A colour centre with 7 nuclei, in a field

An electron spin 1/2 has H = 200 Sᶻ + Σ A S·I (model values, MHz) with 2 × ¹³C (I = 1/2, A = 20), 3 × ¹³C (I = 1/2, A = 6), 1 × ¹³C (I = 1/2, A = 2) and 1 × ¹⁵N (I = 1/2, A = −50). Bound the lowest energy E at M = Sᶻ + Σ Iᶻ = −2 and 0.

Bounds are rounded outwards (lower ones down, upper ones up), and the pieces' minima and the coefficients in Hψ/ψ are rounded down. Gains and percentages come from the printed bounds.

A star of bonds has no sign problem, so by Perron–Frobenius each group's total spin K is maximal in the lowest state, K = (1, 3/2, 1/2, 1/2). Give each a piece A S·K + βSᶻ − μm, with m = Sᶻ + Kᶻ. These sum to H − μM if Σβ = 200 + 3μ, and then E ≥ μM + the sum of their minima. Their lower Breit–Rabi levels are −A/4 − μm − ½√(A²(K+½)² + 2Aβm + β²), or AK/2 ± β/2 − μm in the stretched states m = ±(K+½). With μ = 0, β = (140, 49, 11, 0) gives E ≥ −81.322 − 29.487 − 6.091 − 12.500 = −129.4 at every M.

Barta's bound is E ≥ min Hψ/ψ for any ψ > 0, with the off-diagonal elements made negative. View a group as 2K qubits with n up, and take ψ = Π zⁿ. To the diagonal energy, flip-flops add −Σ|A|z(2K − n)/2 with the electron up, and −Σ|A|n/(2z) with it down.

M = −2. The basis state Sᶻ = −1/2, Kᶻ = (1, −3/2, −1/2, −1/2) gives E ≤ −(200 + 20×1 − 6×3/2 − 2×1/2 + 50×1/2)/2 = −117.5. With μ = −9.89 the minima are:
  A = 20, β = 193.06, at m = 1/2: −5 + 4.945 − ½√(30² + 3861.2 + 193.06²) ≥ −102.566
  A = 6, β = 3.03, at m = −2 (stretched): 4.5 − 1.515 − 19.78 ≥ −16.795
  A = 2, β = −8.78, at m = 0: −0.5 − ½√(2² + 8.78²) ≥ −5.003
  A = −50, β = −16.98, at m = 0: 12.5 − ½√(50² + 16.98²) ≥ −13.903
So E ≥ −102.566 − 16.795 − 5.003 − 13.903 + 19.78 = −118.487. With z = (9.43, 0.372, 0.0994, 1), Hψ/ψ is at least:
  electron up, Σn = 1: −119.548 + 104.3n₁ + 4.116n₂ + 1.099n₃, least at (0, 0, 0, 1): −119.548
  electron down, Σn = 2: −97.5 − 11.061n₁ − 11.065n₂ − 11.061n₃, least at (0, 2, 0, 0): −119.63
So E ≥ −119.63 by Barta. Diagonalizing 12 states certifies [−118.47994, −118.47993], with ⟨Kᶻ⟩ ≈ (0.99, −1.50, −0.50, −0.50).

M = 0. The basis state Sᶻ = −1/2, Kᶻ = (1, 1/2, −1/2, −1/2) gives E ≤ −(200 + 20×1 + 6×1/2 − 2×1/2 + 50×1/2)/2 = −123.5. With μ = −3 the minima are:
  A = 20, β = 136.86, at m = 1/2: −5 + 1.5 − ½√(30² + 2737.2 + 136.86²) ≥ −78.280
  A = 6, β = 61.32, at m = 0: −1.5 − ½√(12² + 61.32²) ≥ −32.742
  A = 2, β = −1.5, at m = −1 (stretched): 0.5 + 0.75 − 3 ≥ −1.750
  A = −50, β = −5.68, at m = 0: 12.5 − ½√(50² + 5.68²) ≥ −12.661
So E ≥ −78.280 − 32.742 − 1.750 − 12.661 = −125.433. With z = (7.8, 7.8, 1, 1), Hψ/ψ is at least:
  electron up, Σn = 3: −154.7 + 88n₁ + 26.4n₂ + 2n₃, least at (0, 1, 1, 1): −126.3
  electron down, Σn = 4: −97.5 − 11.283n₁ − 3.385n₂ − 2n₃, least at (2, 2, 0, 0): −126.836
So E ≥ −126.836 by Barta. Diagonalizing 22 states certifies [−124.58762, −124.58761], with ⟨Kᶻ⟩ ≈ (0.99, 0.50, −0.50, −0.50).

Each bound's distance from the upper end of E's enclosure, relative to that end's gain below the basis state. The last two bounds optimize a log ψ that is quadratic in the n's:
M | gain | pieces | Barta | quadratic, lower | quadratic, upper
−2 | 0.97993 | 0.72% | 117% | −118.47994 (<0.01%) | −118.47993 (<0.01%)
0 | 1.08761 | 78% | 207% | −124.70 (10%) | −124.58732 (0.027%)